Hydrogen in a spherical cavity: local-energy bounds

In atomic units, H = −½∇² − 1/r acts in the 3D continuum region r < 12, with ψ = 0 at r = 12. Bound E, the lowest level with ℓ = 2, from both sides. Levels are counted within that sector.

Bounds, including intermediate ones, are rounded outwards (lower ones down, upper ones up). Gaps and shortfalls come from the printed numbers.

Removing the wall at r = 12 lowers every level, to the Coulomb level n = 2 + 1 = 3, so E ≥ −1²/(2·3²) ≥ −0.05556. A share 0.69 of the kinetic energy holds −1/r above its level n = 3, −(1/18)/0.69. The other 0.31 sees the empty cavity, whose lowest level exceeds 0.1153, so E ≥ 0.31·0.1153 − (1/18)/0.69 ≥ −0.04478. The tangent 1/r ≤ (21/8)/r² + 2/21 turns the empty cavity's Bessel order 5/2 into 1. That function's first positive zero exceeds 3.831, so E ≥ 3.831²/288 − 2/21 ≥ −0.04428.

Put r = 12x and write the radial function as r² f(x). On 0 < x < 1,
  Hf = [−x f″ − 6f′ − 24f]/(288x).
The boundary condition is f(1) = 0. If f > 0 inside, E lies between the extremes of the local energy e = Hf/f (Barta). For e to stay finite, f needs f′(0) = −4f(0) (the cusp) and f″(1) = −6f′(1).

For f = a₀ + a₁x + a₂x² + a₃x³ that means 4a₀ + a₁ = 0, a₀ + a₁ + a₂ + a₃ = 0 and 3a₁ + 7a₂ + 12a₃ = 0, so f = 5 − 20x + 24x² − 9x³ = (1 − x)(5 − 15x + 9x²). It has a zero between 0 and 1/2, since f(1/2) = −1/8, and gives no bound.

Degree 6 allows:
  f = (1 − x)(20 − 60x + 87x² − 74x³ + 35x⁴ − 7x⁵) = 20 − 80x + 147x² − 161x³ + 109x⁴ − 42x⁵ + 7x⁶,
  f′ = −80 + 294x − 483x² + 436x³ − 210x⁴ + 42x⁵,
  f″ = 294 − 966x + 1308x² − 840x³ + 210x⁴,
  288x·Hf = −138x + 336x² − 60x³ − 516x⁴ + 546x⁵ − 168x⁶,
  e = (−23 + 33x + 23x² − 63x³ + 28x⁴)/(960 − 2880x + 4176x² − 3552x³ + 1680x⁴ − 336x⁵).
Expand both polynomials in x^j(1 − x)^(5 − j):
j | numerator | denominator | ratio
0 | −23 | 960 | −0.0240
1 | −82 | 1920 | −0.0427
2 | −75 | 2256 | −0.0332
3 | −26 | 1296 | −0.0201
4 | −12 | 384 | −0.0313
5 | −2 | 48 | −0.0417
The denominators are positive, so f has no other zero and e is a weighted mean of the ratios. Rows 1 and 3, rounded outwards, prove −0.0428 ≤ E ≤ −0.0200. Subdivision sharpens that to −0.0417 ≤ E ≤ −0.0239, with e least at x = 1.

Degree 8 does better:
  f = (1 − x)(40 − 120x + 180x² − 178x³ + 126x⁴ − 63x⁵ + 20x⁶ − 3x⁷) = 40 − 160x + 300x² − 358x³ + 304x⁴ − 189x⁵ + 83x⁶ − 23x⁷ + 3x⁸,
  f′ = −160 + 600x − 1074x² + 1216x³ − 945x⁴ + 498x⁵ − 161x⁶ + 24x⁷,
  f″ = 600 − 2148x + 3648x² − 3780x³ + 2490x⁴ − 966x⁵ + 168x⁶,
  288x·Hf = −360x + 1392x² − 2352x³ + 2154x⁴ − 942x⁵ − 60x⁶ + 240x⁷ − 72x⁸,
  e = (−60 + 172x − 220x² + 139x³ − 18x⁴ − 28x⁵ + 12x⁶)/(1920 − 5760x + 8640x² − 8544x³ + 6048x⁴ − 3024x⁵ + 960x⁶ − 144x⁷).
Expand both polynomials in x^j(1 − x)^(7 − j):
j | numerator | denominator | ratio
0 | −60 | 1920 | −0.03125
1 | −248 | 7680 | −0.03229
2 | −448 | 14400 | −0.03111
3 | −481 | 15456 | −0.03112
4 | −322 | 10272 | −0.03135
5 | −128 | 4176 | −0.03065
6 | −30 | 960 | −0.03125
7 | −3 | 96 | −0.03125
Rows 1 and 5, rounded outwards, prove −0.03230 ≤ E ≤ −0.03065. Subdivision sharpens that to −0.03162 ≤ E ≤ −0.03107, with e least near x = 0.20.

The next level in the sector is Δ ≈ 0.141 higher. Polynomials fitted to flatten e about a numerical solution's energy, checked exactly, give:
degree | lower | upper | gap/Δ | seconds
5 | −0.045 | −0.014 | 0.22 | 0.006
7 | −0.03157 | −0.03091 | 0.0047 | 0.009
9 | −0.0312536 | −0.0312464 | 5.1e-5 | 0.01
11 | −0.031250025 | −0.031249975 | 3.5e-7 | 0.02

At E ≈ −0.03125 the eigenfunction's series begins 1 − 4x + 7.5x² − 9x³ + 7.88x⁴ − 5.4x⁵, and f/40 begins 1 − 4x + 7.5x² − 8.95x³ + 7.6x⁴ − 4.73x⁵. The printed f of degree 8 has ⟨r⟩ ≈ 6.809, against 6.805 for the eigenfunction (both uncertified). Its bounds are 0.0039 Δ apart, while its mean energy is only 1.1e-6 Δ above E (from unrounded values). The comparison bounds fall short of the best upper bound by 0.17 Δ (free atom), 0.096 Δ (shared kinetic energy) and 0.092 Δ (inverse-square tangent).

Local-energy bounds on the lowest level at four values of ℓ:
ℓ | lower | upper
0 | −0.50000 | −0.49999
1 | −0.12326 | −0.12325
2 | −0.03126 | −0.03124
3 | 0.03874 | 0.03875
So E lies above the lowest levels of ℓ = 0 and 1, and below every level of ℓ = 3.